Rydberg blockade on a 15-site patch of the kagome lattice, at detuning Δ = 2

15 atoms sit on a triangular grid of spacing 1 (dots are empty):
 1   .   .   .
   2   .   3
 4   5   6   7
   .   8   .
 9  10  11  12
  13   .  14
15   .   .   .
A radius of 2.3 blockades 52 pairs. No such pair may be doubly excited. In units of half the Rabi frequency, H = −Σ σˣᵢ − Δk on the allowed configurations, where k counts excited atoms and Δ = 2. Bound the lowest energy E₀.

Bounds, including those on Hψ/ψ, ⟨k⟩ and the cliques' levels, are rounded outwards (lower ones down, upper ones up). Widths come from the printed bounds.

Keeping the blockade only inside the cliques {1,2,4}, {3,5,6,7,8}, {9,10,13,15}, {11,12,14} enlarges the space, which can only lower the energy. Each clique is then a superatom whose drive grows as √size, with lowest level −(2 + √(4 + 4×5))/2 > −3.45, −(2 + √(4 + 4×4))/2 > −3.237 and −(2 + √(4 + 4×3))/2 = −3, so E₀ ≥ −3.45 − 3.237 − 2×3 = −12.687.

Off-diagonal elements are ≤ 0, so E₀ ≥ min Hψ/ψ for any ψ > 0 (Barta). The N(k) configurations with k excitations leave at most F(k) atoms free to be excited. Take ψ = 0.85ᵏ. Then Hψ/ψ (last column) is lowest for an excited set that leaves the most free:
k | N | such a set | its free atoms | F | −k/0.85 − 2k − 0.85F ≥
0 | 1 | {} | {1…15} | 15 | −12.75
1 | 15 | {1} | {3,6…15} | 11 | −12.53
2 | 53 | {1,3} | {9…15} | 7 | −12.31
3 | 59 | {1,3,12} | {9,13,15} | 3 | −12.08
4 | 17 | {1,3,9,12} | {} | 0 | −12.71
So this ψ gives E₀ ≥ −12.75. From above, ψ = 1.4ᵏ weights the rows by N×1.96ᵏ ≈ 1, 29.4, 204, 444, 251. The unrounded weights give ⟨k⟩ ≥ 2.984, so E₀ ≤ −(2 + 2/1.4)⟨k⟩ ≤ −10.23.

Now let ψ be any function of k. Barta gives E₀ ≥ −12.33 if every ratio r(k) = ψ(k+1)/ψ(k) has F(k)r(k) ≤ 12.33 − 2k − k/r(k−1). Rounding each down:
  r(0) = 12.33/15 → 0.822
  r(1) = (12.33 − 2 − 1/0.822)/11 → 0.828
  r(2) = (12.33 − 4 − 2/0.828)/7 → 0.844
  r(3) = (12.33 − 6 − 3/0.844)/3 → 0.925
and finally 12.33 − 8 − 4/0.925 ≈ 0.0057 ≥ 0. This is a tridiagonal eigenproblem with squared off-diagonals (k+1)F(k) = 15, 22, 21, 12. Rayleigh's upper bound replaces F(k) by its mean (k+1)N(k+1)/N(k), giving 15, 2²×53/15 ≈ 14.1, 3²×59/53 ≈ 10.0, 4²×17/59 ≈ 4.61.

Or each excited atom brings its own factor:
atoms | neighbours | factor | true occupation ≈
1, 15 | 1: {2,4,5} | 1 | 0.56
3, 14 | 3: {2,5,6,7,8} | 1.15 | 0.49
2, 13 | 2: {1,3,4,5,6,8} | 0.88 | 0.04
7, 12 | 7: {3,5,6,8,11,12} | 0.88 | 0.19
4, 9 | 4: {1,2,5,6,8,9,10} | 1 | 0.17
6, 11 | 6: {2,3,4,5,7,8,10,11,12} | 0.79 | 0.07
5, 10 | 5: {1,2,3,4,6…11} | 0.26 | 0.003
8 | 8: {2…7,9…14} | 0.24 | 0.002
Of the 145 configurations, none is worse than the first of these three:
  {1,8,15} excited, none free: −6 − 2/1 − 1/0.24 ≥ −12.167
  none excited, all free: −4×1 − 4×0.88 − 2×1.15 − 2×0.26 − 2×0.79 − 0.24 ≥ −12.160
  {3,4,12,13} excited, none free: −8 − 1/1.15 − 1/1 − 2/0.88 ≥ −12.143
So E₀ ≥ −12.167, against −12.75 with one factor.

Barta's and Rayleigh's bounds, each optimized separately, with parameters counted after symmetry and widths relative to the 2.9826 that driving provably gains below −8:
  ψ(k), from the two tridiagonal eigenvalues (4 parameters): [−12.3264, −10.3269], 67%
  a factor per excited atom (8 parameters): [−12.1443, −10.8871], 42%
  × a function of k (11 parameters): [−11.7932, −10.8961], 30%
  × a factor per free atom (18 parameters): [−11.1486, −10.9748], 5.8%
  × pair factors at distance 2 in the blockade graph (39 parameters, 0.1 s): [−11.0314, −10.9815], 1.7%
  eigenvector (all 145 configurations): [−10.9827, −10.9826]

Elsewhere ψ(k) gives [−3.11, −2.78] at Δ = −4, [−7.53, −5.98] at Δ = 0 and [−80.60, −80.23] at Δ = 20. For large Δ the ends approach −4Δ − 12/Δ and −4Δ − 4.61/Δ.